An organic radical with 10 nuclei, in a field

An electron spin 1/2 has H = 100 Sᶻ + Σ A S·I (model values, MHz) with 2 × ²H (I = 1, A = 30), 4 × ¹H (I = 1/2, A = 4) and 4 × ¹H (I = 1/2, A = −24). Bound the lowest energy E at M = Sᶻ + Σ Iᶻ = −9/2, −1/2 and 9/2.

Bounds are rounded outwards (lower ones down, upper ones up), and the pieces' minima and the coefficients in Hψ/ψ are rounded down. Gains and percentages come from the printed bounds.

A star of bonds has no sign problem, so by Perron–Frobenius each group's total spin K is maximal in the lowest state, K = (2, 2, 2). Give each a piece A S·K + βSᶻ − μm, with m = Sᶻ + Kᶻ. These sum to H − μM if Σβ = 100 + 2μ, and then E ≥ μM + the sum of their minima. Their lower Breit–Rabi levels are −A/4 − μm − ½√(A²(K+½)² + 2Aβm + β²), or AK/2 ± β/2 − μm in the stretched states m = ±(K+½). With μ = 0, β = (88, 12, 0) gives E ≥ −80.454 − 10.849 − 24.000 = −115.303 at every M.

Barta's bound is E ≥ min Hψ/ψ for any ψ > 0, with the off-diagonal elements made negative. View a group as 2K qubits with n up, and take ψ = Π zⁿ. To the diagonal energy, flip-flops add −Σ|A|z(2K − n)/2 with the electron up, and −Σ|A|n/(2z) with it down.

M = −9/2. The basis state Sᶻ = −1/2, Kᶻ = (0, −2, −2) gives E ≤ −(100 − 4×2 + 24×2)/2 = −70. With μ = −16 the minima are:
  A = 30, β = 118.3, at m = −1/2: −7.5 − 8 − ½√(75² − 3549 + 118.3²) ≥ −78.886
  A = 4, β = −6.9, at m = −3/2: −1 − 24 − ½√(10² + 82.8 + 6.9²) ≥ −32.590
  A = −24, β = −43.4, at m = −5/2 (stretched): −24 + 21.7 − 40 ≥ −42.300
So E ≥ −78.886 − 32.590 − 42.300 + 72 = −81.776. With z = (1.7, 0.092, 0.34), Hψ/ψ is at least:
  electron up, Σn = 1: −79.056 + 40.5n₁ + 2.184n₂ − 7.92n₃, least at (0, 0, 1): −86.976
  electron down, Σn = 2: −40 − 23.824n₁ − 23.74n₂ − 23.295n₃, least at (2, 0, 0): −87.648
So E ≥ −87.648 by Barta. Diagonalizing 9 states certifies [−81.6434, −81.6433], with ⟨Kᶻ⟩ ≈ (−0.16, −1.99, −1.93).

M = −1/2. The basis state Sᶻ = −1/2, Kᶻ = (2, 0, −2) gives E ≤ −(100 + 30×2 + 24×2)/2 = −104. With μ = −2.2 the minima are:
  A = 30, β = 82, at m = 3/2: −7.5 + 3.3 − ½√(75² + 7380 + 82²) ≥ −74.430
  A = 4, β = 23, at m = −3/2: −1 − 3.3 − ½√(10² − 276 + 23²) ≥ −13.695
  A = −24, β = −9.4, at m = −5/2 (stretched): −24 + 4.7 − 5.5 ≥ −24.800
So E ≥ −74.430 − 13.695 − 24.800 + 1.1 = −111.825. With z = (2, 1.6, 1), Hψ/ψ is at least:
  electron up, Σn = 5: −140.8 + 45n₁ + 5.2n₂, least at (0, 1, 4): −135.6
  electron down, Σn = 6: −40 − 22.5n₁ − 3.25n₂, least at (4, 2, 0): −136.5
So E ≥ −136.5 by Barta. Diagonalizing 37 states certifies [−109.4138, −109.4137], with ⟨Kᶻ⟩ ≈ (1.93, 0.002, −1.96).

M = 9/2. The basis state Sᶻ = −1/2, Kᶻ = (2, 2, 1) gives E ≤ −(100 + 30×2 + 4×2 − 24×1)/2 = −72. With μ = 12.7 the minima are:
  A = 30, β = 31.4, at m = 3/2: −7.5 − 19.05 − ½√(75² + 2826 + 31.4²) ≥ −75.123
  A = 4, β = 4, at m = 3/2: −1 − 19.05 − ½√(10² + 48 + 4²) ≥ −26.454
  A = −24, β = 90, at m = 1/2: 6 − 6.35 − ½√(60² − 2160 + 90²) ≥ −49.187
So E ≥ −75.123 − 26.454 − 49.187 + 57.15 = −93.614. With z = (4.06, 37, 7.33), Hψ/ψ is at least:
  electron up, Σn = 10: −851.44 + 75.9n₁ + 76n₂ + 75.96n₃, least at (4, 2, 4): −92
  electron down, Σn = 11: −40 − 18.695n₁ − 2.055n₂ + 10.362n₃, least at (4, 4, 3): −91.914
So E ≥ −92 by Barta. Diagonalizing 9 states certifies [−84.7060, −84.7059], with ⟨Kᶻ⟩ ≈ (1.90, 2.00, 1.02).

Each bound's distance from the upper end of E's enclosure, relative to that end's gain below the basis state. The last two bounds optimize a log ψ that is quadratic in the n's:
M | gain | pieces | Barta | quadratic, lower | quadratic, upper
−9/2 | 11.6433 | 1.1% | 52% | −81.6434 (<0.01%) | −81.6433 (<0.01%)
−1/2 | 5.4137 | 45% | 500% | −110.37 (18%) | −109.4061 (0.14%)
9/2 | 12.7059 | 70% | 57% | −84.7060 (<0.01%) | −84.7059 (<0.01%)